The muonic molecule ddμ with rounded masses: a moment bootstrap for the energy, and which identities to add

Particles 1, 2 and 3 move with masses 18, 18 and 1 and charges 1, 1 and −1, and their centre of mass is at rest. The distances of 1 and 2 from 3 are a and b, and from each other u. Throughout, ∇² stands for Σ∇ᵢ²/mᵢ and ∇f·∇g for Σ∇ᵢf·∇ᵢg/mᵢ, summed over the moving particles. E is the ground-state energy. In units with ħ = 1, in which the Coulomb energy of unit charges at unit distance is 1,
  H = −∇²/2 + V, with V = −1/a − 1/b + 1/u.
A large variational calculation gives E ≈ −0.531702 (computed), and the continuum starts at −9/19. The task is to prove a lower bound without a basis set.

Use Hylleraas's coordinates s = a + b, t = a − b and u. Let p = ab, and let c = (a² + b² − u²)/(2ab) be the cosine of the angle at 3. So V = 1/u − s/p, and the configurations are |t| ≤ u ≤ s. The lowest state is unique and has no nodes, so it is a function of s, t and u that is even in t. With Δ = ∇²,
  |∇s|² = 19/9 + 2c, |∇t|² = 19/9 − 2c, |∇u|² = 1/9, ∇s·∇t = 0, ∇s·∇u = s(1 − c)/(18u), ∇t·∇u = t(1 + c)/(18u), Δs = 19s/(9p), Δt = −19t/(9p), Δu = 2/(9u).

Let ψ be the lowest state, ⟨X⟩ the mean of X with weight |ψ|², and g = ∇ ln ψ. For any function f, ⟨f(H − E)⟩ = 0, which after integrating by parts reads
  ⟨f|g|²/2 + f(V − E) − Δf/4⟩ = 0.
For any vector field Y, integrating by parts gives
  ⟨Y·g + div Y/2⟩ = 0,
where div(h∇v) = ∇h·∇v + hΔv. Here Y and ∇f must stay bounded near the charges, have no jumps, and grow at most like a power, so that no boundary term is left. The bootstrap keeps a few of these identities, forgets that they come from a wave function, and allows any probability distribution of the configuration and of g that satisfies them. The bound is the lowest energy of any allowed distribution. An identity that this distribution already satisfies can't improve it alone. One that it violates may not either, if other distributions tie with it. To prove a bound, add the identities with multipliers, so that f and Y become sums, and κ multiplies the virial theorem, ⟨|g|²/2 − V′/2⟩ = 0, where V′ is the derivative of V with respect to a dilation, which multiplies each term by its degree in length. Completing the square in g gives
  ⟨f(V − E) − κV′/2 − Δf/4 + div Y/2 − |Y|²/(2(f + κ))⟩ ≤ 0, provided that f ≥ 0 and f + κ ≥ 0.
So if the function in these brackets is nowhere negative with E₀ in place of E, then (E − E₀)⟨f⟩ ≥ 0, and E ≥ E₀. “Proved” means that this was verified rigorously for all configurations by Bernstein subdivision. Proved bounds are rounded down, and the gaps and their percentages come from the bounds and E as printed. Limits are for ε → 0⁺, and a vanishing probability can still add to a mean that is large there. The distributions are rounded, so they meet even the kept identities only to within about 3% of their terms.

Each round scans a list of 20 simple identities for single additions, taking each f with its matching Y. It also looks for groups, by adding all the identities up to some degree and, if they gain, dropping the least useful in turn. It sets aside additions that gain too little, are numerically doubtful, or would bring more than 8 new identities or 20 in all. Of the rest it keeps the one with the largest estimate of ln(old gap/new gap)/(n + 1), even if another has a better bound. Here n is the number of identities added, and the gap is to the computed E. Any other additions shown are picked afterwards, and only if their bounds are worse and don't nearly tie. The tests on the distributions also come afterwards, and play no part in the choice.

Start with (1) and (2):
  (1) f = 1: ⟨|g|²⟩/2 + ⟨1/u⟩ − ⟨s/p⟩ − E = 0.
  (2) Y = ∇s: ⟨∇s·g⟩ + 19⟨s/p⟩/18 = 0.
With f = 1 and Y = 0.95∇s, E ≥ −1.86 is proved, which leaves a gap of 1.3 to the computed E.
The allowed distribution with the lowest energy is about this one (computed), which no wave function has:
  probability 1 at s = 2/ε, t = 1/ε, u = 1/ε (both far away, in line on the same side of 3), with g = −0.95∇s
  probability 1.8ε at s = 2 + ε, t = 2, u = 2 (particle 2 at 3, in line on the same side of 3), with g = −0.95∇s

Round 1. Some of the candidate identities, tested on this distribution with E = −1.86:
  (3) f = u: ⟨u|g|²⟩/2 − ⟨1/u⟩/18 + 1 − ⟨su/p⟩ − E⟨u⟩ = 0.
    Here the left side tends to +∞.
  (4) Y = u∇s: ⟨u∇s·g⟩ + ⟨s(1 − c)/u⟩/36 + 19⟨su/p⟩/18 = 0.
    Here the left side tends to −∞.
  (5) Y = ∇u: ⟨∇u·g⟩ + ⟨1/u⟩/9 = 0.
    Here the left side is 0 + 0 ≈ 0.00.
  (6) f = s: ⟨s|g|²⟩/2 + ⟨s/u⟩ − 19⟨s/p⟩/36 − ⟨s²/p⟩ − E⟨s⟩ = 0.
    Here the left side tends to +∞.
  (7) Y = s∇s: ⟨s∇s·g⟩ + 19/18 + 19⟨s²/p⟩/18 + ⟨c⟩ = 0.
    Here the left side tends to −∞.
  (8) Y = t∇t: ⟨t∇t·g⟩ + 19/18 − 19⟨t²/p⟩/18 − ⟨c⟩ = 0.
    Here the left side is 0 + 1.06 − 9.01 − 1.00 ≈ −8.95.
  (9) The virial theorem, from ⟨[H, G]⟩ = 0 for the generator G of dilations: ⟨|g|²⟩/2 + ⟨1/u⟩/2 − ⟨s/p⟩/2 = 0.
    Here the left side is 1.86 + 0 − 1.80 ≈ 0.06.
Adding identities to those kept so far would give (computed):
  (5): no gain (meaning under about 1% of what is left to gain)
  (6) and (7): no gain
  (3), (4) and (8): E ≥ −0.61
  (9): no gain
Keep (3), (4) and (8). Leaving one of them out would give, for example (computed):
  (3) and (4) alone: no gain
  (3) and (8) alone: no gain
With f = 1 + 1.2u and Y = (1 + 0.6u)∇s − 0.6t∇t, E ≥ −0.61 is proved, which leaves a gap of 0.078.
The allowed distribution with the lowest energy is about this one (computed), which no wave function has:
  probability 1 at s = 3.1, t = 1.49, u = 2.16 (70° apart as seen from 3), with g = −0.639∇s + 0.249∇t
  probability 0.0058ε² at s = ε + ε², t = ε, u = ε (both at 3, in line on the same side of 3), with g = −∇s

Round 2. Some of the candidate identities, tested on this distribution with E = −0.61:
  (5) as above.
    Here the left side is −0.0210 + 0.0514 ≈ 0.0304.
  (10) Y = u∇u: ⟨u∇u·g⟩ + 1/6 = 0.
    Here the left side is −0.045 + 0.167 ≈ 0.122.
  (6) as above.
    Here the left side is 1.90 + 1.44 − 0.89 − 5.20 + 1.89 ≈ −0.86.
  (7) as above.
    Here the left side is −5.52 + 1.06 + 5.49 + 0.34 ≈ 1.37.
  (9) as above.
    Here the left side is 0.614 + 0.231 − 0.845 ≈ 0.000.
Adding identities to those kept so far would give (computed):
  (5): E ≥ −0.605
  (10): E ≥ −0.597
  (5) and (10): E ≥ −0.582
  (6) and (7): no gain
  (9): no gain
Keep (5) and (10). With f = 1 + 2.511u and Y = (1.44 + 1.239u)∇s − 1.14t∇t + (3u − 5)∇u, E ≥ −0.583 is proved, which leaves a gap of 0.051.

Round 3. Some of the candidate identities:
  (11) f = u²: ⟨u²|g|²⟩/2 − 1/6 + ⟨u⟩ − ⟨su²/p⟩ − E⟨u²⟩ = 0.
  (12) Y = tu∇t: ⟨tu∇t·g⟩ + ⟨t²(1 + c)/u⟩/36 + 19⟨u⟩/18 − 19⟨t²u/p⟩/18 − ⟨uc⟩ = 0.
  (13) Y = t²∇s: ⟨t²∇s·g⟩ + 19⟨st²/p⟩/18 = 0.
  (14) f = su: ⟨su|g|²⟩/2 + ⟨s(c − 3)/u⟩/36 + ⟨s⟩ − 19⟨su/p⟩/36 − ⟨s²u/p⟩ − E⟨su⟩ = 0.
  (15) Y = su∇s: ⟨su∇s·g⟩ + ⟨s²(1 − c)/u⟩/36 + 19⟨u⟩/18 + 19⟨s²u/p⟩/18 + ⟨uc⟩ = 0.
  (16) f = t²: ⟨t²|g|²⟩/2 − 19/18 + ⟨t²/u⟩ + 19⟨t²/p⟩/18 + ⟨c⟩ − ⟨st²/p⟩ − E⟨t²⟩ = 0.
Adding identities to those kept so far would give (computed):
  (6) and (7): E ≥ −0.581
  (9): no gain
  (14) and (15): no gain
  (13) and (16): no gain
  (11), (12), (13) and (16): E ≥ −0.553
Keep (11), (12), (13) and (16). Leaving one of them out would give, for example (computed):
  (11), (12) and (13) alone: E ≥ −0.577
  (11), (12) and (16) alone: E ≥ −0.580
With f = 1 + u + 0.127t² + 0.0384u² and Y = (1.03 + 0.5u + 0.085t²)∇s + (−0.33t − 0.072tu)∇t + (2.5u − 4.8)∇u, E ≥ −0.555 is proved, which leaves a gap of 0.023.
The allowed distribution with the lowest energy is about this one (computed), which no wave function has:
  probability 0.77 at s = 3.62, t = 1.52, u = 2.7 (86° apart as seen from 3), with g = −0.603∇s + 0.187∇t − 0.456∇u
  probability 0.15 at s = 2.01, t = 1.09, u = 1.09 (in line on the same side of 3), with g = −0.733∇s + 0.19∇t + 0.907∇u
  probability 0.047 at s = 5.17, t = 3.91, u = 3.91 (in line on the same side of 3), with g = −0.576∇s + 0.321∇t − 0.669∇u
  probability 0.033 at s = 2.36, t = 0, u = 1.61 (86° apart as seen from 3), with g = −0.677∇s + 0.286∇u
  probability 0.3ε³ at s = 1/ε + ε, t = 1/ε, u = 1/ε (particle 2 at 3, particle 1 far away, in line on the same side of 3), with g = −0.514∇s + 0.435∇t
  probability 0.16ε² at s = 2/ε, t = 1/ε, u = 1/ε (both far away, in line on the same side of 3), with g = −0.514∇s + 0.435∇t
  probability 0.15ε² at s = 1.8/ε, t = 1/ε, u = 1.8/ε (both far away, in line on opposite sides of 3), with g = −0.338∇s + 0.515∇t

Round 4. Some of the candidate identities, tested on this distribution with E = −0.555:
  (9) as above.
    Here the left side is 0.589 + 0.228 − 0.798 ≈ 0.019.
  (6) as above.
    Here the left side is 1.88 + 1.42 − 0.84 − 5.16 + 1.89 ≈ −0.81.
  (7) as above.
    Here the left side is −5.50 + 1.06 + 5.45 + 0.26 ≈ 1.27.
  (14) as above.
    Here the left side is 5.1 − 0.1 + 3.4 − 1.9 − 13.6 + 5.4 ≈ −1.7.
  (15) as above.
    Here the left side is −14.6 + 0.10 + 2.6 + 14.3 + 0.5 ≈ 2.9.
  (17) Y = u²∇u: ⟨u²∇u·g⟩ + 2⟨u⟩/9 = 0.
    Here the left side is −0.500 + 0.551 ≈ 0.051.
  (18) Y = u²∇s: ⟨u²∇s·g⟩ + ⟨s(1 − c)⟩/18 + 19⟨su²/p⟩/18 = 0.
    Here the left side is −10.6 + 0.1 + 10.6 ≈ 0.1.
Adding identities to those kept so far would give (computed):
  (9): E ≥ −0.5532
  (6), (7), (9), (14) and (15): E ≥ −0.5459
  (6) and (7): no gain
  (17): E ≥ −0.5532
  (18): no gain
Keep (6), (7), (9), (14) and (15). Leaving one of them out would give, for example (computed):
  (6), (7), (9) and (14) alone: E ≥ −0.5518
  (6), (7), (14) and (15) alone: E ≥ −0.5488
With f = 1 + 0.292s + 1.002u + 0.15su + 0.18t² − 0.075u², Y = (1.798 + 0.3s + 0.28u + 0.06su + 0.07t²)∇s + (−0.48t − 0.115tu)∇t + (3.8u − 8.38)∇u and κ = 0.9, E ≥ −0.5463 is proved, which leaves a gap of 0.015.
One more round was tried, but did not end in a better proved bound.

With 16 identities, the gap is 1.1% of the first one, and 25% of the binding energy.